The 5gσ level of ClNa²⁷⁺ at R = 2.5 bohr

An electron in ℝ³ has H = −½Δ − 17/r_A − 11/r_B in atomic units, with A and B fixed 2.5 apart. In ξ = (r_A+r_B)/2.5 and η = (r_B−r_A)/2.5, 5gσ has axial angular momentum m = 0, no node in ξ and 4 nodes in η. We enclose the 5gσ eigenvalue E.

Bounds are rounded outwards (lower ones down, upper ones up). Gaps and percentages come from the printed numbers, unless stated otherwise.

At R = 0 the level is the 5g state of charge 28, at −392/25. 1sσ, 2pσ, 3dσ, 4fσ and 5gσ never cross, so at large R they end at −289/2 (n = 1 on A), −121/2 (n = 1 on B), −289/8 (n = 2 on A), −289/18 (n = 3 on A) and −121/8 (n = 2 on B), 5gσ with parabolic numbers n₁ = 0, n₂ = 1. The multipole series −121/8 − 17/R − 51/(11R²) − 102/(121R³) estimates −22.7, without proof.

With E = −(8/25)p², 2r_Ar_B(H−E) splits into
X = −∂(ξ²−1)∂ + p²(ξ²−1) − 70ξ on ξ > 1 and Y = −∂(1−η²)∂ + p²(1−η²) − 15η on |η| < 1.
Let α be X's lowest eigenvalue, and β Y's fifth. Both grow with p, and they cancel at the p of 5gσ. So any p and λ with α ≥ λ ≥ −β prove E ≥ −(8/25)p², and the reverse inequalities prove the reverse.

For a lower bound take p = 8.5 and λ = −57, and put ν = 70/2p = 70/17 and x = 17(ξ−1). Expand in Laguerre functions, f = e^(−x/2) Σ cₖLₖ(x). X is the diagonal 34(k+1/2) − ν(ν−1) − 70, plus D†D with D = x d/dx + x/2 − 53/17. D†D is a sum of squares that link neighbouring k. Dropping the squares that reach k ≥ 2 can only lower X + 57. It leaves a diagonal tail ≥ 59.1 and this form, exact in the proof and rounded here:
−8.837c₀² + 25.16c₁² + (3.118c₀ + c₁)².
Gaussian elimination, here and below on the exact form, gives the pivots 0.882 (c₀), 15.1 (c₁). Each negative one counts an eigenvalue under λ, and with no negative pivot, α ≥ −57.

On series Σ (2l+1)uₗPₗ(η) of Legendre polynomials, Y − 57 has the form Σ [(2l+1)(l²+l−72)uₗ² + 15(l+1)(uₗ−uₗ₊₁)² + 72.25(l+1)(l+2)(uₗ−uₗ₊₂)²/(2l+3)]. Dropping the squares that reach l ≥ 10 leaves a tail ≥ 38 and this symmetric 10×10 band matrix:
l | diagonal | to l+1 | to l+2 | pivot
0 | −8.833 | −15 | −48.17 | −8.83
1 | −78.3 | −30 | −86.7 | −52.8
2 | −82.98 | −45 | −123.9 | 230
3 | −67.74 | −60 | −160.6 | 1.21
4 | −12.10 | −75 | −197.0 | −14037
5 | 96.98 | −90 | −233.4 | 162
6 | 271.8 | −105 | −269.7 | 130
7 | 524.4 | −120 | −306 | 85.6
8 | 524.7 | −135 | – | −205
9 | 783 | – | – | 113
With 4 negative pivots, β ≥ 57 and E ≥ −(8/25)(8.5)² ≥ −23.2.

For an upper bound keep every square, but set the coefficients with k ≥ 2 or l ≥ 10 to zero, which can only raise α and β. At p = 8.18, λ = −57.2 and ν = 1750/409, X + 57.2 gives
−10.47c₀² + 22.25c₁² + (3.279c₀ + c₁)² + (2.279c₁)²,
which is about −0.76 at (c₀, c₁) = (6, −1), so α < −57.2. Y − 57.2 gives Σ [(2l+1)(l²+l−72.2)uₗ² + 15(l+1)(uₗ−uₗ₊₁)² + 66.9124(l+1)(l+2)(uₗ−uₗ₊₂)²/(2l+3)]:
l | diagonal | to l+1 | to l+2 | pivot
0 | −12.59 | −15 | −44.61 | −12.6
1 | −85.31 | −30 | −80.29 | −67.4
2 | −96.68 | −45 | −114.7 | 69.3
3 | −87.41 | −60 | −148.7 | −67.8
4 | −37.60 | −75 | −182.5 | 251
5 | 65.67 | −90 | −216.2 | −16.2
6 | 234.7 | −105 | −249.8 | 1355
7 | 481.6 | −120 | −283.4 | 396
8 | 818.4 | −135 | – | 167
9 | 1257 | – | – | −353
With 5 negative pivots, β < 57.2 and E < −21.4.

Keeping N Laguerre and L Legendre terms, and tuning p, gives these bounds on E. The spreads are the distances between the two bounds on α, and on β, at the true p.
N | L | α spread | β spread | lower | upper | gap/(−E) | time
0 | 0 | – | – | −339 | none | – | 7 ms
2 | 6 | 0.08 | 29 | −44.1 | −17.8 | 121% | 8 ms
2 | 8 | 0.08 | 8 | −23.7 | −20.4 | 15% | 8 ms
2 | 10 | 0.08 | 2 | −22.7 | −21.5 | 5.5% | 9 ms
2 | 12 | 0.08 | 0.1 | −21.755 | −21.668 | 0.40% | 10 ms
3 | 14 | 0.0001 | 0.002 | −21.6770 | −21.6758 | 0.0055% | 10 ms
3 | 16 | 0.0001 | 3×10⁻⁵ | −21.676028 | −21.675967 | 0.00028% | 10 ms
4 | 18 | 7×10⁻⁹ | 1×10⁻⁷ | −21.675972861 | −21.675972794 | 3.1×10⁻⁷% | 10 ms
The first row, with no squares, solves 2p + 35/p − 1225/p² = 65. With long cuts but one whole group of squares omitted, the bound is −191 without p²(1−η²) (781% too low), −25.5 without D†D (18% too low) and −24.9 without 15(1−η) (15% too low). The estimate −22.7 was 4.7% too low.

Uncertified, the eigenfunctions of X and Y for 5gσ have ⟨ξ⟩ = 1.076, ⟨ξ²⟩ = 1.164, ⟨η⟩ = 0.545 and ⟨η²⟩ = 0.428. So ⟨1/r_A⟩ = (4/5)(1.076 + 0.545)/(1.164 − 0.428) = 1.76, ⟨1/r_B⟩ = (4/5)(1.076 − 0.545)/(1.164 − 0.428) = 0.577. Their unrounded values give ⟨−½Δ⟩ = 14.6 and, by the virial theorem, dE/dR = 2.8.

Changing the number of η nodes from 4, cuts that reach a gap of 0.01% before rounding give:
level | ξ, η nodes | p | N | L | E
1sσ | 0, 0 | 22 | 2 | 18 | [−148.91, −148.89]
2pσ | 0, 1 | 15 | 2 | 14 | [−67.307, −67.300]
3dσ | 0, 2 | 11 | 3 | 15 | [−40.857, −40.854]
4fσ | 0, 3 | 8.4 | 3 | 12 | [−22.824, −22.822]
5gσ | 0, 4 | 8.2 | 3 | 14 | [−21.677, −21.675]
6hσ | 0, 5 | 7.2 | 3 | 14 | [−16.589, −16.587]